Ising model on the tetragonal lattice of chains, with J₁, J₂ and Y

The infinite tetragonal lattice of chains consists of the integer points (x, y, z), with metric R² = 3x² + 3y² + z². Each site has a spin σ = ±1, and H = Σ J σᵢσⱼ + Σ Y σᵢσⱼσₖσₗ, counting each pair once, with couplings labelled by symmetry class. Y acts on every image of the rectangle (0,0,0), (1,0,0), (0,0,1), (1,0,1) (2 per site).

class | R² | example | pairs per site
1 | 1 | (0,0,0) to (0,0,1) | 1
2 | 3 | (0,0,0) to (1,0,0) | 2

Bound the ground-state energy per site, E₀, for (J₁, J₂, Y) = (12, −2, 5), (3, 1, 1) and (−3, 1, 1).

With spatial averages C = ⟨σᵢσⱼ⟩ and U = ⟨σᵢσⱼσₖσₗ⟩, the energy per site is E = J₁C₁ + 2J₂C₂ + 2YU. An inequality that holds in every state of a small cluster can be averaged over all the cluster's symmetry images. That makes it a linear constraint on these moments in any configuration, periodic or not. Below, a, b, c, … are the values on a cluster's sites, in order, and brackets give the classes of their pairs. Each step adds a constraint that the last optimum violates, and minimizes E again. The steps were picked from a wider search, with the final certificate known.

For (12, −2, 5), E = 12C₁ − 4C₂ + 10U. Term by term, E ≥ −26 at the moments (C₁, C₂, U) = (−1, 1, −1).
On the rectangle a (0,0,0), b (1,0,0), c (0,0,1), d (1,0,1), add these lines, whose means follow the arrows:
  ac + bd → 2C₁
  abcd → U
Over 2⁴ states the least sum is −1, so L₁ = 1 + 2C₁ + U ≥ 0. It was −2 at the last optimum; now linear programming gives E ≥ −14 at (0, 1, −1).
On the sites of L₁, add:
  −(ab + cd) → −2C₂
  abcd → U
Over 2⁴ states the least sum is −1, so L₂ = 1 − 2C₂ + U ≥ 0. It was −2; now E ≥ −10 at (0, 0, −1).
The certificate is E + 10 = 6L₁ + 2L₂ + 2(1 + U), in which no term is negative. From above, a search of periodic cells suggests σ = +1 only where 2x + 2y + z ≡ 0 mod 4 (4-site cell). Per cell 2 of 4 and 4 of 8 pairs are antiparallel, which matches the optimum, so E₀ = −10.
Relative to the ordering energy (a uniformly random configuration’s energy minus this one’s), 10, the gap went 160%, 40%, 0, and dropping one constraint reopens it to 120% (L₁) or 40% (L₂). As C₂ = −(1/2)L₂ + (1/2)(1 + U), any configuration within ε of E₀ has −(1/4)ε ≤ C₂ ≤ (1/4)ε.

For (3, 1, 1), E = 3C₁ + 2C₂ + 2U. With L₁ and L₂, E ≥ −4 at (0, −1, −1).
On the sites of L₁, add:
  ab + cd → 2C₂
  abcd → U
Over 2⁴ states the least sum is −1, so L₃ = 1 + 2C₂ + U ≥ 0. It was −2; now E ≥ −3 at (−1, −1, 1).
The certificate is E + 3 = (3/2)L₁ + (1/2)L₃ + (1 + C₂). Take σ = −1 only where x + y + z ≡ 0 mod 2 (2-site cell). Per cell 2 of 2 and 4 of 4 pairs are antiparallel, which matches the optimum, so E₀ = −3.
Relative to the ordering energy, 3, the gap went 33%, 0, and dropping one constraint reopens it to 67% (L₁) or 33% (L₃). For general couplings the multipliers are J₁/2 on L₁, (4Y − J₁)/2 on L₃ and J₁ + 2J₂ − 4Y on (1 + C₂). Varying J₂ alone, the proof holds for J₂ ≥ 1/2. Below 1/2 the structure is beaten by σ = +1 only where 2x + 2y + z ≡ 0 mod 4 (4-site cell), with moments (0, 0, −1).

For (−3, 1, 1), E = −3C₁ + 2C₂ + 2U. With L₁ to L₃, E ≥ −5 at (1, 0, −1).
On the sites of L₁, add:
  −(ac + bd) → −2C₁
  abcd → U
Over 2⁴ states the least sum is −1, so L₄ = 1 − 2C₁ + U ≥ 0. It was −2; now E ≥ −3 at (1, −1, 1).
The certificate is E + 3 = L₃ + L₄ + (1 − C₁). Take σ = −1 only where x + y ≡ 0 mod 2 (2-site cell). Per cell 0 of 2 and 4 of 4 pairs are antiparallel, which matches the optimum, so E₀ = −3.
Relative to the ordering energy, 3, the gap went 67%, 0, and dropping one constraint reopens it to 33% (L₃) or 67% (L₄). The simpler choice of σ = +1 everywhere has moments (1, 1, 1), so the certificate's nonzero term is L₃ = 4, and it lies 4 above the lower bound.

The searches whose results were kept took 0.7 s.